Lehmann's bounds on two ³A₁′ levels of two electrons on five charges 3/2 (trigonal bipyramid, R = 1.5 bohr)

Two electrons move in the continuum around fixed point charges: X(1) and X(2) are the poles of a trigonal bipyramid with every edge R, and X(3), X(4) and X(5) go round its equator, where R = 1.5. In atomic units Ĥ = h₁ + h₂ + 1/r₁₂, with h = −∇²/2 − (3/2)/r_X(1) − (3/2)/r_X(2) − (3/2)/r_X(3) − (3/2)/r_X(4) − (3/2)/r_X(5). Energies omit the Coulomb energy among the centres, 9·(9/4)/1.5 + (9/4)/2.449 ≈ 14.419. The point group is D3h, with X(1) at (0, 0, 1.22) and X(3) at (0.87, 0, 0) and the others placed by symmetry. In the sector ³A₁′ (totally symmetric), the levels are E₀ ≤ E₁ ≤ …, with each multiplet counted once. Enclose the lowest few together.

Energy bounds are rounded outwards (lower ones and ρ down, upper ones up), and certified gaps are rounded up. The height above E₀ and its percentage come from the printed bounds.

The states of h below −1.49 are counted by the eigenvalues above 1 of its Birman–Schwinger kernel. Expanding that in 1425 Sturmians, with a bound on the rest, shows that eigenvalue number 27 is at most 0.952, so there are only 26: 6×a₁′ + 3×a₂″ + 5×e′ + 3×e″ + a₂′. Gaussian orbitals |i⟩ approximate those, and a₂″ + a₁′ + e″ + e′ more allow for correlation. Bounds on their residuals prove h ≥ Σ eᵢ|i⟩⟨i| − 1.49(1 − P), where P projects on all 32. These are the main ones used below, with their radius about the centre of charge, their mean inverse distance from each kind of centre (which shows where they sit) and their e:

orbital | √⟨r²⟩ | ⟨1/r_X(1)⟩ | ⟨1/r_X(3)⟩ | e
1a₁′ | 0.989 | 0.83 | 1.06 | −5.899
1a₂″ | 1.35 | 1.13 | 0.71 | −4.566
1e′ | 1.24 | 0.65 | 1.06 | −4.362
2a₁′ | 1.54 | 1.09 | 0.73 | −3.611
3a₁′ | 2.0 | 0.54 | 0.63 | −2.865
2e′ | 1.8 | 0.53 | 0.69 | −2.689
2a₂″ | 2.6 | 0.54 | 0.46 | −2.253
4a₁′ | 3.1 | 0.47 | 0.40 | −1.826
5a₁′ | 2.9 | 0.39 | 0.47 | −1.722
6a₁′ | 3.2 | 0.37 | 0.39 | −1.626

Without repulsion a configuration has its bare energy, the sum of its e. A state with an electron outside P is only known to lie above −5.899 − 1.49 = −7.389, a ceiling on every bound from these orbitals. Bazley's projection restores part of the repulsion: by Cauchy–Schwarz, 1/r₁₂ is at least the operator that is (Q r₁₂ Q)⁻¹ on a set Q of configurations and 0 elsewhere, so that replacement lowers every level.

Alone in Q, a configuration is lifted by 1/⟨r₁₂⟩, which is less than its true ⟨1/r₁₂⟩, while the others stay at their bare energies. The lowest few are:

sector | configuration | bare | ⟨r₁₂⟩ | bare + 1/⟨r₁₂⟩ | ⟨1/r₁₂⟩
³A₁′ | 1a₁′ 2a₁′ | −5.899 − 3.611 = −9.510 | 1.740 | −8.94 | 0.651
³A₁′ | 1a₁′ 3a₁′ | −5.899 − 2.865 = −8.764 | 2.078 | −8.28 | 0.558
³A₁′ | 1a₁′ 4a₁′ | −5.899 − 1.826 = −7.725 | 3.073 | −7.40 | 0.389
³A₁′ | 1a₁′ 5a₁′ | −5.899 − 1.722 = −7.621 | 2.852 | −7.27 | 0.427
³A₁′ | 1a₁′ 6a₁′ | −5.899 − 1.626 = −7.525 | 3.139 | −7.21 | 0.382
³A₁′ | 1e′ 2e′ | −4.362 − 2.689 = −7.051 | 2.359 | −6.63 | 0.479
³A₁′ | 1a₂″ 2a₂″ | −4.566 − 2.253 = −6.819 | 2.697 | −6.45 | 0.452

That projection supplies a ρ ≤ Eₙ. Take the lowest n Ritz functions ψ of K correlated Gaussians, with upper bounds λ and residuals r = (Ĥ − λ)ψ. If their matrix of (Ĥ − x)(Ĥ − ρ) has k negative eigenvalues, then at least k levels lie between x and ρ, so Eₙ₋ₖ > x. That is Lehmann's bound. Even with half its kinetic energy, h is certified to stay above −7.1. So with T the electrons' kinetic energy and any s > 0, Ĥ + c ≥ (T + s)/2 for c = 14.2 + s/2. Dividing the product by Ĥ + c gives a weighted bound, in which (ρ + c)μ takes the place of ‖r‖² when x is near λ, for a certified μ ≥ 2⟨r|(T + s)⁻¹|r⟩. For comparison, "one by one" estimates the gap from applying that to single functions from the top down, each taking as its ρ the better of the result for the level above and Bazley's bound on it.

³A₁′ has 7·6/2 (a₁′⊗a₁′) + 4·3/2 (a₂″⊗a₂″) + 6·5/2 (e′⊗e′) + 4·3/2 (e″⊗e″) = 48 configurations. With Q made from the lowest orbitals:

orbitals | size of Q | E₀ ≥ | E₁ ≥ | E₂ ≥
5 | 1 | −8.936 | −8.764 | −7.725
8 | 4 | −8.932 | −8.281 | −7.725
13 | 7 | −8.927 | −8.271 | −7.725
18 | 19 | −8.912 | −8.261 | −7.525
26 | 31 | −8.911 | −8.256 | ceiling
28 | 40 | −8.903 | −8.247 | ceiling
32 | 48 | −8.903 | −8.246 | ceiling

Take n = 2, ρ = −7.389, s = 2 and c = 15.2. In brackets is each Ritz value's gap to its weighted lower bound, with both rounded outwards:

K | λ₀ | λ₁ | seconds
4 | −8.751 (1.346) | −8.108 (1.236) | 0.3
8 | −8.836 (0.424) | −8.194 (0.626) | 0.8
16 | −8.862 (0.140) | −8.221 (0.156) | 2.1
32 | −8.872 (0.029) | −8.228 (0.038) | 6.6
64 | −8.8744 (0.0042) | −8.2294 (0.0066) | 24
128 | −8.87470 (0.00075) | −8.2297 (0.0012) | 95

At K = 128, the certified gaps compare with the estimates from the matrix's diagonal alone:

level | ‖r‖²/(ρ − λ) | unweighted gap | μ(ρ + c)/(ρ − λ) | weighted gap | one by one
E₀ | 0.232/1.48570 ≈ 0.16 | 0.16 | 0.000140·7.811/1.48570 ≈ 0.00074 | 0.00075 | 0.0015
E₁ | 0.138/0.8407 ≈ 0.16 | 0.17 | 0.000118·7.811/0.8407 ≈ 0.0011 | 0.0012 | 0.0011

level | leading configurations (uncertified) | best enclosure | height above E₀
E₀ | 1a₁′ 2a₁′ 99% | [−8.87545, −8.87470] | —
E₁ | 1a₁′ 3a₁′ 98% | [−8.2309, −8.2297] | [0.64380, 0.64575] (±0.15%)